5 + 6 unequal charges on the sphere S⁵ with the Coulomb repulsion 1/r

11 classical particles lie on the unit sphere in ℝ⁶: 5 of kind A with charge q = 1 and 6 of kind B with charge q = 6. A pair at chord distance r has the energy qq′ times 1/r. Enclose the lowest total energy E₀.

Bounds are rounded outwards (lower ones down, upper ones up). Unless stated otherwise, gaps come from the printed bounds.

With t = x·y = 1 − r²/2, two unit charges have f(t) = 1/(2 − 2t)^(1/2). The zonal polynomials of S⁵ are P₁ = t, P₂ = (6t² − 1)/5, P₃ = (8t³ − 3t)/5, P₄ = (80t⁴ − 48t² + 3)/35, … By the addition theorem, Σ_ij z_i z_j P_k(t_ij) ≥ 0 for any weights z.

First take z = q. Then any h = Σ c_k P_k ≤ f with c₁, c₂, … ≥ 0 gives E₀ ≥ [1681c₀ − 221h(1)]/2, as Σq = 41 and Σq² = 221. That is the Delsarte–Yudin problem for M = 1681/221 ≈ 7.606 equal particles. If their low multipoles vanished, a particle's partners would have Σ t^j = M⟨t^j⟩ − 1, with the uniform average ⟨t^j⟩, that is −1, 0.2677, −1, … The best h of degree m touches f at the nodes t of their Gauss or Radau rule, with weights w, and proves 110.5 Σ w f. The table uses the unrounded t and w.
m | t (w) | f(t) | lower bound
1 | −0.151 (6.61) | 0.6590 | 481.06
2 | −1 (0.16), −0.131 (6.45) | 0.5000, 0.6650 | 482.58

A single h touches f at the same t for all pairs, whatever their charges. Instead give pairs of the kinds a and b their own h_ab = c_ab + Σ G_k[a, b] P_k ≤ f. If the matrices G_k are positive semidefinite, each multipole term T_k = ½ Σ_ij q_i q_j G_k[a_i, a_j] P_k(t_ij) is nonnegative, and E is a constant plus Σ_pairs qq′(f − h_ab) + Σ T_k. A certificate of degree 2, checked in interval arithmetic, is
h_AA = 0.72279 + 0.4786 P₁ + 0.2558 P₂
h_AB = 0.73309 + 0.3643 P₁ + 0.1312 P₂
h_BB = 0.71598 + 0.3013 P₁ + 0.0673 P₂
The G_k pass an exact positivity test, with determinants 0.011, 1.9×10⁻⁶. The constant is qq′c_ab for each pair, less ½q² Σ_k G_k[a, a] for each particle:
E₀ ≥ 10 × 0.72279 + 180 × 0.73309 + 540 × 0.71598 − 2.5 × 0.7344 − 108 × 0.3686 = 484.1685.

Semidefinite programs give the best certificates. The middle columns are the dual optimum's nearest shell with at least 0.05 partners, as t (partners), and are uncertified.
degree | A around A | A around B | B around B | lower bound | seconds
1 | 0.083 (4) | −0.045 (5) | −0.191 (5) | 481.79 | 0.05
2 | 0.369 (2.19) | 0.044 (4.79) | −0.2 (5) | 484.175 | 0.07
3 | 0.414 (2.26) | 0.046 (4.69) | −0.196 (5) | 484.456 | 0.1
6 | 0.414 (2.26) | 0.046 (4.69) | −0.196 (5) | 484.456 | 0.1
12 | 0.414 (2.26) | 0.046 (4.69) | −0.196 (5) | 484.456 | 0.3

The best of 800 numerical descents has its nearest pairs in these ranges (up to four in a row).
pairs | t (partners) | energy of all such pairs
A around A | 0.47 (2.4), −0.77 (1.6) | 7.9711
A around B | 0.11 to 0.01 (4.33), −0.68 (0.67) | 127.4610
B around B | −0.18 to −0.21 (5) | 349.5471
So 484.456 ≤ E₀ ≤ 484.980. Relative to the correlation energy (the 81.55 saved over random positions), the gap is 2.9% with a single h of degree 2, and with matrices 3.9% at degree 1, 0.99% at 2, 0.64% at 3, 0.64% at 6 and 0.64% at 12.

From unrounded values, the last gap comes from f − h on AB pairs (65%), T₃ (17%), T₂ (14%) and other terms, each no larger (4% in all). In the degree-12 certificate, the top eigenvectors of G₁, G₂, …, times the charges, weight a B 4.89, 2.66, 0.29 times as much as an A, against the charge ratio 6.